Order of two Bloch levels at k = (1, 0) in a centred rectangular lattice with plane group cm

A particle in the infinite continuum has H = −∇² + V, with

V = −1.5 C₁ − 0.5 C₂
C₁ = cos x cos y
C₂ = sin 2y

The coordinates are the phases bᵢ·r of the conventional cell's reciprocal basis, so ∇² = ∂x² + 2∂y², with energies in units of ħ²b₁²/2m. Reciprocal vectors G = (h, j) have integer entries with h + j even, and |G|² = h² + 2j².

At Bloch vector k = (1, 0), sector A is even under (x, y) → (−x, y). Sector B is odd under (−x, y). Bound their lowest levels, E_A and E_B, and Δ = E_B − E_A.

Bounds are rounded outwards (lower ones down, upper ones up). Percentages and bounds on Δ come from the printed numbers.

Term by term V ≥ −(1.5×1 + 0.5×1) = −2, and subdividing the cell proves V ≥ v = −1.75.

Sector A has symmetrized waves of kinetic energy 1, 2, 2, …, of which seven are needed.

function | kinetic energy t | mean square
f₁ = cos x | 1 | 1/2
f₂ = cos y | 2 | 1/2
f₃ = sin y | 2 | 1/2
f₄ = cos 2x cos y | 6 | 1/4
f₅ = cos x cos 2y | 9 | 1/4
f₆ = cos x sin 2y | 9 | 1/4
f₇ = sin 3y | 18 | 1/2

C₁f₁ = (1/2) f₂ + (1/2) f₄
C₂f₁ = f₆
Vf₁ = −0.75 f₂ − 0.75 f₄ − 0.5 f₆
C₁f₂ = (1/2) f₁ + (1/2) f₅
C₂f₂ = (1/2) f₃ + (1/2) f₇
Vf₂ = −0.75 f₁ − 0.25 f₃ − 0.75 f₅ − 0.25 f₇

So f₁ has energy θ = 1, and squared couplings (after normalization) w₂ = 0.75² = 0.5625, w₄ = 0.75²/2 = 0.28125 and w₆ = 0.5²/2 = 0.125. Orthogonal to f₁ and f₂, H ≥ t + v ≥ 2 − 1.75 = 0.25. So E = 0.18 is a lower bound if the Schur complement of H − E on f₁ and f₂ is nonnegative. Each other function lowers that by at most the product of its couplings over t + v − E, which leaves 1/2 × [[a, b], [b, c]], with
a = 0.82 − 0.28125/4.07 − 0.125/7.07 ≥ 0.733
c = 1.82 − 0.0625/0.07 − 0.28125/7.07 − 0.0625/16.07 ≥ 0.883
b = −0.75
As a > 0 and ac ≥ b², E_A ≥ 0.18. From above, f₁ + u f₂ has energy (1 − 1.5 u + 2 u²)/(1 + u²), and u = 0.54 gives E_A ≤ 0.60.

Sector B starts at t = 1, 6, 6, …, of which eight are needed.

function | t | mean square
g₁ = sin x | 1 | 1/2
g₂ = sin 2x sin y | 6 | 1/4
g₃ = sin 2x cos y | 6 | 1/4
g₄ = sin 3x | 9 | 1/2
g₅ = sin x sin 2y | 9 | 1/4
g₆ = sin x cos 2y | 9 | 1/4
g₇ = sin 3x cos 2y | 17 | 1/4
g₈ = sin 2x sin 3y | 22 | 1/4

C₁g₁ = (1/2) g₃
C₂g₁ = g₅
Vg₁ = −0.75 g₃ − 0.5 g₅
C₁g₃ = (1/4) g₁ + (1/4) g₄ + (1/4) g₆ + (1/4) g₇
C₂g₃ = (1/2) g₂ + (1/2) g₈
Vg₃ = −0.375 g₁ − 0.25 g₂ − 0.375 g₄ − 0.375 g₆ − 0.375 g₇ − 0.25 g₈

Here θ = 1, and w₃ = 0.75²/2 = 0.28125 and w₅ = 0.5²/2 = 0.125. Keeping g₁ and g₃, with E = 0.923 below 6 − 1.75:
a = 0.077 − 0.125/6.327 ≥ 0.0572
c = 2.5385 − 0.03125/3.327 − 0.2109375/6.327 − 0.0703125/14.327 − 0.03125/19.327 ≥ 2.4892
b = −0.375
As a > 0 and ac ≥ b², E_B ≥ 0.923. From above, g₁ + u g₃ has energy (1 − 0.75 u + 3 u²)/(1 + 0.5 u²), and u = 0.15 gives E_B ≤ 0.945.

So far 0.323 ≤ Δ ≤ 0.765, which already puts A lower. Now let P project on a sector's n functions of least kinetic energy, listed above or not. Ritz's upper bound ignores the rest. Schur's lower bound keeps the couplings to them, but lowers V to −1.75 among them. Aronszajn's lowers W = V + 1.75 ≥ 0 to WP(PWP)⁻¹PW, and also bounds the second level, which Temple's inequality needs.

sector | n | Ritz (upper) | Schur | Aronszajn | Temple | (upper − best lower)/splitting | time
A | 1 | 1.00 | −0.24 | −0.01 | no bound | 249% | 3 ms
A | 3 | 0.589 | 0.501 | 0.508 | 0.260 | 20% | 3 ms
A | 8 | 0.5242 | 0.5227 | 0.5227 | 0.5074 | 0.37% | 3 ms
A | 21 | 0.52285991 | 0.52285974 | 0.52285974 | 0.52285456 | 4.2×10⁻⁵% | 4 ms
B | 1 | 1.000 | 0.896 | 0.902 | 0.874 | 24% | 3 ms
B | 3 | 0.945 | 0.923 | 0.924 | 0.916 | 5.2% | 3 ms
B | 8 | 0.928021 | 0.927919 | 0.927921 | 0.927601 | 0.025% | 3 ms
B | 19 | 0.92792767 | 0.92792760 | 0.92792760 | 0.92792716 | 1.7×10⁻⁵% | 4 ms

Hence 0.40506769 ≤ Δ ≤ 0.40506793, and A is lower. Among all the levels at this k (uncertified), E_A is band 1 and E_B is band 2.

First-order perturbation theory gives Δ = 0, missing the splitting. Second order gives 1 − 0.5625/1 − 0.28125/5 − 0.125/8 ≈ 0.365625 for A, which is provably too low, by about 39% of |Δ|. For B it gives 1 − 0.28125/5 − 0.125/8 ≈ 0.928125, which is provably too high, by about 0.049% of |Δ|.

Against E_B ≈ 0.92792761 (from a more precise calculation), at n = 8 the Ritz value, 0.92802070, is 0.00009309 too high and the Schur bound, 0.92791938, is 0.00000823 too low. The omitted part of the state has mean kinetic energy 22 and mean potential −0.04 (uncertified), where the bound assumes −1.75. Giving every omitted function the least of their kinetic energies, 18, makes the Schur bound 0.92789028, which multiplies its error by 4.5. Using the floor −2 instead makes the Schur bound 0.92791806, which multiplies its error by 1.2.